Certified correlations of the spin-½ Heisenberg chain of corner-sharing hexagons

Each cell n ∈ ℤ has spins aₙ, bₙ, cₙ, dₙ and fₙ of length ½ (ħ = 1), and

H = Σₙ [aₙ·bₙ + aₙ·cₙ + dₙ·aₙ₊₁ + fₙ·aₙ₊₁ + bₙ·dₙ + cₙ·fₙ].

Bound the mean of O = aₙ·bₙ, averaged over n, in every ground state, and then other correlations.

Bounds, including those on probabilities, are rounded outwards (lower ones down, upper ones up). Widths and probabilities come from the printed bounds.

The spectrum of O runs from −0.75 to 0.25. A matrix-product state of bond dimension χ = 48 has energy at most U = −2.4003 per cell. A ground state of H is a trial state for H + tΣₙO, so if that operator's energy is at least L(t), then t⟨O⟩ ≥ L(t) − U.

For t = 1, that operator is the sum of the translates of

K = 0.9 a₁·b₁ + 1.1 a₂·b₂ + 0.45 a₁·c₁ + 0.55 a₂·c₂ + d₁·a₂ + f₁·a₂ + b₁·d₁ + c₁·f₁.

The lowest sectors of K begin at −2.748 for total spin 0, −2.946 for 1 and −2.094 for 2. So ⟨O⟩ ≥ (−2.946 + 2.4003)/1 ≥ −0.546.

For t = −1, take

K = 0.5 a₁·c₁ + 0.5 a₂·c₂ + d₁·a₂ + f₁·a₂ + b₁·d₁ + c₁·f₁.

The cluster also holds b₂, which this operator leaves free but the sectors count. The lowest sectors of K begin at −2.2843 for total spin 0, −2.2843 for 1 and −1.857 for 2. So ⟨O⟩ ≤ (−2.285 + 2.4003)/(−1) ≤ −0.115.

Averaged over translations, any state's density matrix on the consecutive sites a₁, b₁, c₁, d₁, f₁, a₂, b₂, c₂, d₂, f₂, a₃ (written a₁…a₃) has equal marginals on its first and last six spins. Minimizing the energy over all such matrices, at round values of t picked with hindsight from the optimization below, gives:

t | L(t) | ⟨O⟩
−1 | −2.239 | ≤ −0.161
−0.5 | −2.316 | ≤ −0.168
−0.2 | −2.3912 | ≤ −0.045
0.5 | −2.646 | ≥ −0.492
1 | −2.882 | ≥ −0.482
2 | −3.446 | ≥ −0.523

With t optimized for each side, and shown rounded, the interval closes as follows. Each row rests on separate certificates, which are not printed. Widths are fractions of the operator's spectral range.

best cluster tried of each length, by L(0) | L(0) | best t (lower, upper) | ⟨O⟩ | width | time
a₁…a₂ | −2.803 | 27, −1.706 | −0.75 to 0.037 | 79% | 0.7 s
b₁…c₂ | −2.603 | 5.2, −1.74 | −0.738 to 0.041 | 78% | 0.09 s
a₁…c₂ | −2.488 | 1.06, −0.82 | −0.517 to −0.126 | 39% | 0.1 s
b₁…f₂ | −2.487 | 1.07, −0.867 | −0.508 to −0.140 | 37% | 0.3 s
a₁…f₂ | −2.487 | 1.07, −0.86 | −0.508 to −0.140 | 37% | 0.5 s
a₁…a₃ | −2.454 | 0.78, −0.6626 | −0.478 to −0.176 | 30% | 3 s

Without any U, a₁…a₃ allows −0.75 to 0.25; with U = −1.49999 (χ = 1), −0.75 to 0.247; with U = −2.015 (χ = 2), −0.688 to 0.113; with U = −2.358 (χ = 4), −0.523 to −0.121; with U = −2.3933 (χ = 8), −0.487 to −0.165.

The same method bounds other means. The last two columns, from the density matrix that gives L(0) and from the trial state, are uncertified.

operator | spectral range | proved on a₁…a₃ | width | at L(0) | trial state
aₙ·bₙ | 1 | −0.478 to −0.176 | 30% | −0.333 | −0.322
bₙ·dₙ | 1 | −0.675 to −0.416 | 26% | −0.561 | −0.556
bₙ·cₙ | 1 | 0.062 to 0.226 | 16% | 0.161 | 0.160
cₙ·dₙ | 1 | −0.318 to −0.035 | 28% | −0.173 | −0.170
fₙ·bₙ₊₁ | 1 | 0.037 to 0.225 | 19% | 0.155 | 0.136
aₙ·dₙ | 1 | 0.105 to 0.242 | 14% | 0.194 | 0.184
cₙ·bₙ₊₁ | 1 | −0.307 to 0.003 | 31% | −0.158 | −0.125
aₙ·aₙ₊₁ | 1 | −0.296 to −0.050 | 25% | −0.176 | −0.149
aₙ·bₙ₊₁ | 1 | 0.005 to 0.226 | 22% | 0.149 | 0.098

These averages over n have consequences. The spins bₙ and dₙ are entangled for at least some n, as −0.416 < −0.25, the limit for separable states, and form a singlet with mean probability 66.6 to 92.5%. The sign of ⟨cₙ·bₙ₊₁⟩ stays open.